Weighted clusters for the spin-1 Heisenberg model in a field on a five-coordinated tetragonal net, J = (1, 1, 0.5), h = 4

Spins 1 sit on an infinite five-coordinated tetragonal net. Its 3D cell has eight sites (A1 to A8), and A5(−1,0,−2) is A5 shifted by (−1,0,−2) cells. Each cell's 20 bonds form three symmetry classes:
class 1, J₁ = 1: A1–A4, A2–A5(−1,0,−2), A3–A6(0,1,−2), A7–A8(1,−1,0) (making dimers)
class 2, J₂ = 1: A1–A2, A1–A3, A2–A8, A3–A8, A4–A5, A4–A6, A5–A7, A6–A7 (making squares)
class 3, J₃ = 0.5: A1–A1(0,0,1), A2–A2(0,0,1), A3–A3(0,0,1), A4–A4(0,0,1), A5–A5(0,0,1), A6–A6(0,0,1), A7–A7(0,0,1), A8–A8(0,0,1) (making chains)
H = Σ J Sᵢ·Sⱼ − h Σ Sᶻᵢ counts each bond once, with h = 4 and ħ = 1. Bound the ground-state energy per site, e.

Bounds are rounded outwards (lower ones down, upper ones up), and a tiny safety margin can shift even round values. Unless stated otherwise, gaps and percentages come from the printed numbers.

Let c₁, c₂, c₃ be the means of ⟨S·S⟩ over each class and m that of ⟨Sᶻ⟩ over the sites. Then e = 0.5 c₁ + c₂ + 0.5 c₃ − 4m. Let each bond take the field |J| from each end. One bond has S·S = −2, −1, 1 at total spin 0, 1, 2, and its lowest levels there are −2, −2, −1 in classes 1 and 2; −1, −1, −0.5 in class 3. Term by term, e ≥ −(3/2) × 2 − 1 = −4.0000.

Any state bounds e from above. These repeat a unit along the given cell vectors, perhaps with commuting or disjoint gates on top, so that interval arithmetic can evaluate them on the infinite lattice.
optimized unit | repeated by | e ≤
16 unentangled spins | (1,0,0) (0,1,0) (0,0,2) | −3 + 10⁻⁶
16 spins with 40 commuting gates exp(−iθSᶻSᶻ), one a bond, in local axes | (1,0,0) (0,1,0) (0,0,2) | −3.1288
two 8-site clusters | (1,0,0) (0,1,0) (0,0,2) | −3.0917
two 8-site clusters joined by four 3-site and two 2-site gates | (1,0,0) (0,1,0) (0,0,2) | −3.1237

For Anderson's cluster bound, spread one cell's total couplings, 4 for c₁, 8 for c₂, 4 for c₃ and −32 for m, over the matching terms in a cluster, to make an operator W. Averaged over its symmetry copies, ⟨W⟩ = 8e in the ground state, so e ≥ λ/8 for its lowest eigenvalue λ. The weights can be tuned, and other terms added with weights that cancel over equivalent places, since neither changes that average. These are four of 28 clusters tried with tuned weights, each the best trade-off of bound and simplicity in its size range, except III, picked as a weaker contrast:
I, A1 with its five neighbours: A1, A1(0,0,−1), A1(0,0,1), A4, A2, A3
II, A1 with its five neighbours and one further site: A1, A1(0,0,−1), A1(0,0,1), A4, A2, A3, A8
III, a class-3 bond with five of its eight neighbours: A1, A1(0,0,1), A4, A4(0,0,1), A1(0,0,2), A2, A3
IV, A1 with its five neighbours and three further sites: A1, A1(0,0,−1), A1(0,0,1), A4, A2, A3, A8, A2(0,0,−1), A3(0,0,−1)

The table has certified lower bounds on e, with the number of free weights in brackets. The gap is from a row's best bound to the best trial state's energy, relative to that energy's magnitude, 3.1288.
cluster | sites | bonds by class | equal weights | tuned weights | added one- and two-site terms | added three-site terms | gap | seconds
I | 6 | 1+2+2 | −5.1037 | −3.3150 (5) | −3.3052 (20) | none free | 5.6% | 2
II | 7 | 1+4+2 | −4.3499 | −3.3017 (7) | −3.2832 (38) | −3.2830 (62) | 4.9% | 11
III | 7 | 2+2+3 | −4.2304 | −3.3453 (8) | −3.3275 (40) | −3.3244 (96) | 6.3% | 18
IV | 9 | 1+6+4 | −3.8605 | −3.2847 (10) | −3.2466 (72) | not run | 3.8% | 66
On IV, tuned weights close 79% of the gap from −3.8605 and added one- and two-site terms 5.2%. The 6 sites of I beat the 7 of III by 0.0192.

Number the sites of II from 1 to 7. Each row's terms share its weight evenly.
for | terms | equal weight | mean in a ground state of that W | tuned weight
c₁ | 1–4 | 4 | −1.408 | 4
c₂ | 1–5, 1–6 | 4 | −1.108 | 7.1
c₂ | 5–7, 6–7 | 4 | −0.542 | 0.9
c₃ | 1–2 | 2 | −1.070 | 2
c₃ | 1–3 | 2 | −1.070 | 2
m | 1 | −32/7 | −0.710 | −16
m | 2 | −32/7 | 0.966 | −1.7
m | 3 | −32/7 | 0.966 | −1.7
m | 4 | −32/7 | 0.873 | −3.9
m | 5, 6 | −64/7 | 0.810 | −7.7
m | 7 | −32/7 | 0.285 | −1
Equal weights let m be −0.710 on site 1 but 0.966 on the equivalent site 3. Tuning gives these two terms the weights −16 and −1.7, and both means become 0.429 in a mixture of the tuned W's lowest states. For total Sᶻ = 1, 2, 3, 4, 5, W's lowest levels are −25.5734, −26.1387, −26.4152, −26.3266, −25.6695, and no other sector goes below the least of them. With these rounded weights, interval Cholesky factorization proves W ≥ −26.4152, so e ≥ −3.3019. The table's −3.3017 comes from a separate certificate, with the weights tuned to seven decimals.

That optimum still tells apart operators that the lattice makes equivalent. Added terms equalize the sets (a) and (b) in turn, each the best of up to four tried, using six of the 31 further free weights.
set | added terms | mean just before its turn | weight
(a) | (Sᶻ₁)² | 0.620 | 2.6
(a) | (Sᶻ₂)² | 0.552 | −0.4
(a) | (Sᶻ₃)² | 0.552 | −0.4
(a) | (Sᶻ₄)² | 0.564 | −0.5
(a) | (Sᶻ₅)², (Sᶻ₆)² | 0.575 | −1.1
(a) | (Sᶻ₇)² | 0.551 | −0.2
(b) | SˣSˣ + SʸSʸ on 1–7 | 0.762 | −1.3
(b) | SˣSˣ + SʸSʸ on 5–6 | 0.853 | 1.3
The eleven earlier weights are now 4, 7.5, 0.5, 2, 2, −17.8, −1.6, −1.6, −3.6, −6.2, −1.2. With this rounding, W ≥ −26.2882, so e ≥ −3.2861, a gain of 0.0158. With unrounded weights, the two steps bring 53% and 47% of the gain. The table's −3.2832 comes from a separate certificate, with all 38 free weights tuned to seven decimals.

The best lower bound is the table's entry for IV with added one- and two-site terms, whose certificate isn't printed. So −3.2466 ≤ e ≤ −3.1288, which is 0.1288 to 0.2466 below the unentangled state's −3.
uncertified mean | optimum of cluster IV | best trial state | difference × coefficient in e
c₁ | −0.7785 | −0.6710 | 0.0538
c₂ | −0.7688 | −0.6710 | 0.0978
c₃ | −0.6572 | −0.5913 | 0.0330
m | 0.4399 | 0.4567 | −0.0672
The last column adds up to 0.1174, which differs from cluster IV's gap of 0.1178 as its optimum's means are only approximate.

Retuning cluster II, without added terms, at other values of h gives these bounds, beside its uncertified means:
h | e ≥ | c₁ | c₂ | c₃ | m
1 | −2.4867 | −1.27 | −1.23 | −1.03 | 0.11
2 | −2.6461 | −1.19 | −1.14 | −0.97 | 0.21
3 | −2.9160 | −1.06 | −1.00 | −0.87 | 0.32
5 | −3.7994 | −0.51 | −0.47 | −0.43 | 0.57
6 | −4.4114 | −0.11 | −0.09 | −0.08 | 0.70
8 | −6.0001 | 0.76 | 0.76 | 0.76 | 0.94
Used as a trial state at another h, the original ground state has energy e + (−m)(h − 4), which can't be below that row's bound. Since e ≤ −3.1288, h = 6 gives m ≤ (−4.4114 + 3.1288)/(−2) ≤ 0.642 and h = 2 gives m ≥ (−2.6461 + 3.1288)/2 ≥ 0.241.